Saturation field of competing exchange on the stacked J₁–J₂ honeycomb lattice, J = (−1, 0.5, 0.6)

Spins 1/2 sit on the infinite stacked J₁–J₂ honeycomb lattice (identical layers directly above each other). Its 3D cell has two sites (A1, A2), and A2(−1,0,0) is A2 shifted by (−1,0,0) cells. Each cell's eleven bonds form three symmetry classes:
class 1, J₁ = −1: A1–A2, A1–A2(−1,0,0), A1–A2(0,−1,0) (in a layer, making sheets)
class 2, J₂ = 0.5: A1–A1(1,0,0), A1–A1(0,1,0), A1–A1(1,−1,0), A2–A2(1,0,0), A2–A2(0,1,0), A2–A2(1,−1,0) (in a layer, making sheets)
class 3, J₃ = 0.6: A1–A1(0,0,1), A2–A2(0,0,1) (between layers, making chains)
H = Σ J Sᵢ·Sⱼ − h Σ Sᶻᵢ counts each bond once, with ħ = 1. Bound h*, the least h at which the fully polarized state is a ground state.

Bounds are rounded outwards (lower ones down, upper ones up), and a tiny safety margin can shift even round values. Gaps and percentages come from the printed bounds.

Let p₁, p₂, p₃ average the singlet projector Π = 1/4 − S·S by class, and n average ν = 1/2 − Sᶻ. A cell's energy exceeds the polarized state's by 3p₁ − 3p₂ − 1.2 p₃ + 2hn. Since 0 ≤ Πᵢⱼ ≤ νᵢ + νⱼ, and the antiferromagnetic couplings sum to 4.2 at A1, h* ≤ 4.2.

Give a magnon, or one flipped spin, the amplitudes u = 1, 1 on A1, A2, changing sign with each step along the second or third axis. A bond's Π is then (Δu)²/2, and by class Σ(Δu)² is 4, 4 × 2² = 16 and 2 × 2² = 8. So h* ≥ (−4 + 0.5 × 16 + 0.6 × 8)/(2 × 2) = 11/5 = 2.2.

Each of these optimized states lies below the polarized one for h under its entry, by interval arithmetic.
state | h* ≥
four unentangled spins, repeated by (1,0,0) (0,1,1) (0,1,−1), with n = 0.07 | 2.056
one 16-site cluster, repeated by (2,−2,0) (1,1,0) (0,0,2), with n = 0.09 | 2.067
one 16-site cluster joined by four 4-site gates, repeated by (1,0,2) (1,0,−2) (1,−2,0), with n = 0.01 | 2.190
A search for compact bound states of two, three or four magnons found none that beats one magnon.

Spread the coefficients of 3p₁ − 3p₂ − 1.2 p₃ + 2hn over a cluster to make an operator W, perhaps with added terms whose weights cancel over equivalent places. If W ≥ 0, then summing its symmetry copies shows that no state lies below the polarized one, so h* ≤ h. Here are six of 47 clusters tried with tuned weights, each the best trade-off of bound and simplicity in its size range, except V, picked as a weaker contrast:
I, a square with two of its 30 neighbours: A1, A1(1,0,0), A1(1,0,1), A1(0,0,1), A2, A1(0,1,0)
II, a class-3 bond with six of its 20 neighbours: A1, A1(0,0,1), A2, A2(−1,0,0), A2(0,−1,0), A2(0,0,1), A2(−1,0,1), A2(0,−1,1)
III, a class-3 bond with eight of its 20 neighbours: A1, A1(0,0,1), A1(0,0,−1), A1(0,0,2), A2, A2(−1,0,0), A2(0,−1,0), A2(0,0,1), A2(−1,0,1), A2(0,−1,1)
IV, A1 with five of its eleven neighbours and six further sites: A1, A1(0,0,1), A1(0,0,−1), A2, A2(−1,0,0), A2(0,−1,0), A2(0,0,1), A2(0,0,−1), A2(−1,0,1), A2(−1,0,−1), A2(0,−1,1), A2(0,−1,−1)
V, a square with eight of its 30 neighbours: A1, A1(1,0,0), A1(1,0,1), A1(0,0,1), A2, A2(0,0,1), A1(1,−1,0), A1(1,−1,1), A2(0,−1,0), A2(1,−1,0), A2(0,−1,1), A2(1,−1,1)
VI, A1 with its eleven neighbours and two further sites: A1, A1(0,0,1), A1(0,0,−1), A1(0,0,2), A1(0,0,−2), A2, A2(−1,0,0), A2(0,−1,0), A1(1,0,0), A1(−1,0,0), A1(0,1,0), A1(0,−1,0), A1(1,−1,0), A1(−1,1,0)
The table has the best h at which a search by Newton's method certified each, to 0.001, with the number of free weights in brackets.
cluster | sites | equal weights | tuned weights | added pair terms | added three-site terms | gap relative to 2.200 | seconds
I | 6 | 3.882 | 2.481 (6) | 2.462 (14) | 2.462 (35) | 12% | 1
II | 8 | 3.201 | 2.391 (2) | 2.389 (4) | 2.388 (8) | 8.5% | 3
III | 10 | 3.501 | 2.391 (4) | 2.386 (10) | 2.385 (27) | 8.4% | 4
IV | 12 | 3.351 | 2.357 (6) | 2.348 (16) | not run | 6.7% | 6
V | 12 | 2.701 | none free | none free | not run | 23% | 1
VI | 14 | 4.644 | 2.352 (9) | 2.334 (21) | not run | 6.1% | 24

At h = 2.36, number the sites of IV from 1 to 12 and share out these weights evenly:
Π, class 1, total 3: 1.41 over 1–4, 1–5, 1–6; 1.59 over 2–7, 2–9, 2–11, 3–8, 3–10, 3–12
Π, class 2, total −3: −1.4 over 4–5, 4–6, 5–6; −1.6 over 7–9, 7–11, 8–10, 8–12, 9–11, 10–12
Π, class 3, total −1.2: −0.75 over 1–2, 1–3; −0.45 over 4–7, 4–8, 5–9, 5–10, 6–11, 6–12
ν, total 4.72: 0.42 over 1; 0.39 over 2, 3; 1.87 over 4, 5, 6; 2.04 over 7, 8, 9, 10, 11, 12
With 1 to 6 flipped spins, W's lowest levels are 0.00089, 0.0011, 0.00064, 0.056, 0.23, 0.46, and no other sector of flipped spins goes below the least of them. Interval Cholesky factorization proves W ≥ 0.00063 outside the polarized state, where it vanishes, so h* ≤ 2.36. The table's 2.357 comes from a separate certificate at that h, with the weights tuned to seven decimals.

The best upper bound is the table's entry for VI with added pair terms, whose certificate isn't printed. So 2.200 ≤ h* ≤ 2.334. Cluster VI closes 93% of the distance from 4.2 to 2.200. No state tried beats the single magnon's 2.200, but the bounds leave room for one.